A strict-correlation bound on the ground state of four dipoles hopping on 9 sites of a square lattice

A finite lattice model has four spin-polarized fermionic dipoles, at most one per site. The sites are A (1,0), B (1,1), C (2,1), D (0,2), E (1,2), F (2,2), G (3,2), H (2,3), J (3,3):

    A
    B C
  D E F G
      H J

The dipolar pair energy 400/r³ is rounded to w = 400, 141, 50, 36, 18, 15, 13, 9 at squared distances r² = 1, 2, 4, 5, 8, 9, 10, 13. A trap 80r² around F gives the rounded site energies v = A 400, B 160, C 80, D 320, E 80, F 0, G 80, H 80, J 160. With n_i counting the particles on site i, the Hamiltonian is Ĥ = T + Σ v_i n_i + W, where W is the total repulsion and T hops with amplitude −t = −100 along the bonds AB, BC, BE, CF, DE, EF, FG, FH, GJ, HJ. E₀ is its lowest eigenvalue.

Bounds are rounded outwards (lower ones down, upper ones up). Gaps come from the printed numbers.

The pair energies are
    B   C   D   E   F   G   H   J
A 400 141  36  50  36  18  13   9
B     400 141 400 141  36  36  18
C          36 141 400 141  50  36
D             400  50  15  36  13
E                 400  50 141  36
F                     400 400 141
G                         141 400
H                             400

Upper bounds. Without hopping, the best configuration (list of occupied sites) is CDGH, with repulsion 36 + 141 + 50 + 15 + 36 + 141 = 419 and site energy 560, so E₀ ≤ 979. A trial vector from diagonalizing 126 states gives E₀ ≤ 694.07, with ⟨n⟩ = A 0.08, B 0.30, C 0.61, D 0.57, E 0.42, F 0.07, G 0.90, H 0.91, J 0.14. Gaps are relative to the 284.93 that hopping gains.

Lower bounds. For any potential u, Ĥ = (T + Σ (v_i + u_i) n_i) + (W − Σ u_i n_i). The first part describes free fermions, and is at least the sum of its lowest filled levels, which are rounded down here. The second is classical, and is at least its minimum over the 126 configurations.
1. Take u = 0. The filled levels sum to −191.94 − 36.37 + 61.20 + 80.00 = −87.11. The classical minimum is 259, at ADGH. So E₀ ≥ 171.89 (gap 183%).
2. Take u = −v, which leaves bare hopping. The filled levels sum to −255.02 − 164.42 − 77.85 − 43.34 = −540.63. The classical minimum is 419 + 560 = 979, at CDGH. So E₀ ≥ 438.37 (gap 90%).
3. Take the mean field of the trial occupations, Σ_{j≠i} w_ij ⟨n_j⟩, rounded and shifted: u = (0, 323, 137, 8, 365, 950, 61, 54, 505). The filled levels sum to 76.12 + 137.64 + 161.09 + 262.70 = 637.55. The classical minimum is 504 − 1786 = −1282, at BDFJ. So E₀ ≥ −644.45 (gap 470%).
4. Maximize over u, which is Kohn–Sham theory with the strictly correlated functional, and round: u = (0, 237, 251, 16, 261, 395, 256, 256, 215). The filled levels sum to 107.44 + 196.51 + 270.31 + 335.70 = 909.96. The classical minimum is 413 − 773 = −360, at AEGH (tied with BDGH, CDGH and CEGH). So E₀ ≥ 549.96 (gap 51%).

Before u is rounded, mixtures of the free ground states and of the classical minima share one density, A 0.15, B 0.35, C 0.50, D 0.50, E 0.50, F 0.29, G 0.71, H 0.71, J 0.29 (uncertified). The gap of 144.11 has two sources: the trial vector lies 62.25 above step 4's sum of levels and 81.86 above its classical minimum. Eight of the vector's likeliest configurations are
configuration | repulsion W | Σu | W − Σu above its minimum | probability
CDGH | 36 + 141 + 50 + 15 + 36 + 141 = 419 | 779 | 0 | 0.250
CEGH | 141 + 141 + 50 + 50 + 141 + 141 = 664 | 1024 | 0 | 0.233
BDGH | 141 + 36 + 36 + 15 + 36 + 141 = 405 | 765 | 0 | 0.163
BEGH | 400 + 36 + 36 + 50 + 141 + 141 = 804 | 1010 | 154 | 0.067
AEGH | 50 + 18 + 13 + 50 + 141 + 141 = 413 | 773 | 0 | 0.033
ADGH | 36 + 18 + 13 + 15 + 36 + 141 = 259 | 528 | 91 | 0.030
CEHJ | 141 + 50 + 36 + 141 + 36 + 400 = 804 | 983 | 181 | 0.024
CDHJ | 36 + 50 + 36 + 36 + 13 + 400 = 571 | 738 | 193 | 0.023

Changing the hopping, with u optimized anew and each gap relative to that hopping's gain:
t | E₀ ≥, with u = 0 | E₀ ≥, best u | E₀ ≤ | gap
8 | 494.1 | 965.95 | 971.45 | 73%
20 | 471.4 | 924.99 | 951.39 | 96%
80 | 256.0 | 648.68 | 772.11 | 60%
100 | 171.8 | 549.96 | 694.07 | 51%
200 | −289.9 | 49.74 | 252.92 | 28%
300 | −799.3 | −472.99 | −243.31 | 19%